Certifying the spin gap of biphenylene in the Pariser–Parr–Pople model

The molecule is C₁₂H₈, with the SMILES C1=CC=C2C(=C1)C1=CC=CC=C21. Its 12 carbons, numbered in that order, have one π orbital each, and the 14 bonds are 1–2–3–4–5–6, 7–8–9–10–11–12, 1–6, 4–12, 5–7 and 7–12. The Hamiltonian is H = −t Σ hᵢⱼ + U Σ nᵢ↑nᵢ↓ + Σ Vᵢⱼ(nᵢ − 1)(nⱼ − 1), where hᵢⱼ = Σσ (c†ᵢσ cⱼσ + h.c.) hops along a bond. Here t = 2.4 eV and U = 11.26 eV. The geometry is idealized as flat, with bonds of 1.4 Å and regular rings. The last sum has each pair of atoms once. At r Å apart, Vᵢⱼ is Ohno's form U/√(1 + (Ur/14.4)²) rounded to 0.01 eV, which at the shortest distances gives 7.59 eV at 1.40 Å, 6.11 eV at 1.98 Å and 5.25 eV at 2.425 Å.

For 12 π electrons in this finite lattice model, E(S) is the lowest energy with total spin S. Which spin lies lowest, and by how much?

Bounds are rounded outwards (lower ones down, upper ones up). Gaps and percentages come from the rounded numbers.

The Hückel levels are ±6.0770, ±4.3247, ±3.2335, ±2.9928, ±2.1105 and ±1.0681 eV, so 12 free electrons close a shell below a gap of 2.1362 eV. Atom by atom, the frontier orbitals are (0.30, 0.30, −0.16, −0.37, −0.37, −0.16, 0.37, 0.16, −0.30, −0.30, 0.16, 0.37) at −1.0681 eV and (0.30, −0.30, −0.16, 0.37, −0.37, 0.16, −0.37, 0.16, 0.30, −0.30, −0.16, 0.37) at 1.0681 eV. Atoms 1, 3, 5, 8, 10 and 12 form one sublattice, against six in the other, so Ovchinnikov's rule suggests S = 0. The table has the first four of the seven possible spins.

S | multiplets | free electrons | E(S) ≤ (Lanczos vector)
0 | 226,512 | −39.61 | −29.003
1 | 382,239 | −37.48 | −27.054
2 | 196,625 | −33.26 | −23.486
3 | 44,044 | −27.27 | −19.232

The trial states suggest Δ = E(1) − E(0) ≈ 1.949 eV, but a positive lower bound on Δ needs a lower bound on E(1) above −29.003 eV. We minimize ⟨H⟩ over moments for which ⟨A†B⟩ is a positive semidefinite matrix, and verify the dual solution in interval arithmetic. The sector enters as ⟨A†Z⟩ = 0 for Z = Σnᵢ − 12 and the total Sᶻ − S and S⁺, which annihilate a multiplet's top state. Moments are averaged over particle–hole conjugation and the four permutations of the atoms that preserve H. Rung 0 draws A and B from 1, cᵢσ, nᵢ, nᵢ↑nᵢ↓, cᵢ↑cᵢ↓ and the spins Sᵢ, and each later rung adds a family, all together with adjoints, spin-rotated images and i ↔ j.

rung | added | moments | seconds | E(0) ≥ | E(1) ≥ | Δ ≥ | Δ ≤
0 | – | 99 and 165 | 0.2 | −39.614 | −37.477 | −8.474 | 12.560
1 | nᵢ↓cᵢ↑ on the 12 atoms | 126 and 219 | 0.2 | −34.971 | −33.126 | −4.123 | 7.917
2 | c†c and cc on all 66 pairs (the D, Q and G conditions) | 891 and 2259 | 38 | −29.446 | −27.515 | 1.488 | 2.392
3 | Sᶻᵢcⱼ↑ + S⁻ᵢcⱼ↓ on the 14 bonds | 977 and 2424 | 33 | −29.442 | −27.512 | 1.491 | 2.388
4 | nᵢcⱼ↑ on the 14 bonds | 1134 and 2740 | 44 | −29.425 | −27.497 | 1.506 | 2.371
5 | c†ⱼ↓cᵢ↑cᵢ↓ on the 14 bonds | 1362 and 3198 | 57 | −29.397 | −27.491 | 1.512 | 2.343
6 | Sᶻᵢcₖ↑ + S⁻ᵢcₖ↓ on the 18 pairs i, k two bonds apart | 1754 and 4030 | 82 | −29.368 | −27.471 | 1.532 | 2.314

Rung 2 is the first to prove Δ > 0, and the last bracket is 40% as wide as the expected gap. For the other spins, rung 2 without the condition on S⁺ gives E(S) ≥ −23.974 eV for all S ≥ 2. So the ground state is a singlet, as the sublattice count suggested, and these bounds put every other spin at least 1.532 eV higher. The differences of each rung's two lower bounds, 1.845, 1.931, 1.930, 1.928, 1.906 and 1.897 eV from rung 1 on, are only estimates. At rung 1, a rotation-invariant mixture with only ⟨S²⟩ ≥ 2 has 126 moments and gives E(1) ≥ −34.971 eV, a loss of 1.845 eV. Keeping Sᶻ = 1 but dropping the condition on S⁺ gives −33.126 eV, with no loss at these digits.

Some uncertified moments at rung 6, beside the symmetry-averaged trial states', are:

moment | S = 0, optimum | S = 0, trial | S = 1, optimum | S = 1, trial
⟨Sᶻ₁⟩ | 0.000 | 0.000 | 0.091 | 0.088
⟨Sᶻ₃⟩ | 0.000 | 0.000 | 0.016 | 0.009
⟨Sᶻ₄⟩ | 0.000 | 0.000 | 0.143 | 0.153
⟨h₁₂⟩ | 1.324 | 1.339 | 0.983 | 0.966
⟨h₁₆⟩ | 1.184 | 1.195 | 1.355 | 1.401
⟨h₃₄⟩ | 1.313 | 1.334 | 1.046 | 1.038
⟨h₄₅⟩ | 1.086 | 1.107 | 0.625 | 0.635
⟨h₄,₁₂⟩ | 0.467 | 0.424 | 0.967 | 0.960
electrons per orbital at −2.1105 | 1.917 | 1.928 | 1.874 | 1.903
electrons per orbital at −1.0681 | 1.890 | 1.906 | 1.084 | 1.067
electrons per orbital at 1.0681 | 0.110 | 0.094 | 0.916 | 0.933
electrons per orbital at 2.1105 | 0.083 | 0.072 | 0.126 | 0.097

For the plain Hubbard model on the same graph, in units of t, the first rungs give these lower bounds on Δ.

model | E(0) ≤ | E(1) ≤ | difference | rung 1 | rung 2 | rung 3
Hubbard, U = 1t | −13.703 | −12.916 | 0.787 | 0.554 | 0.745 | 0.749
Hubbard, U = 2t | −11.307 | −10.627 | 0.680 | 0.041 | 0.508 | 0.530
Hubbard, U = 4t | −7.782 | −7.316 | 0.466 | −0.750 | −0.056 | 0.057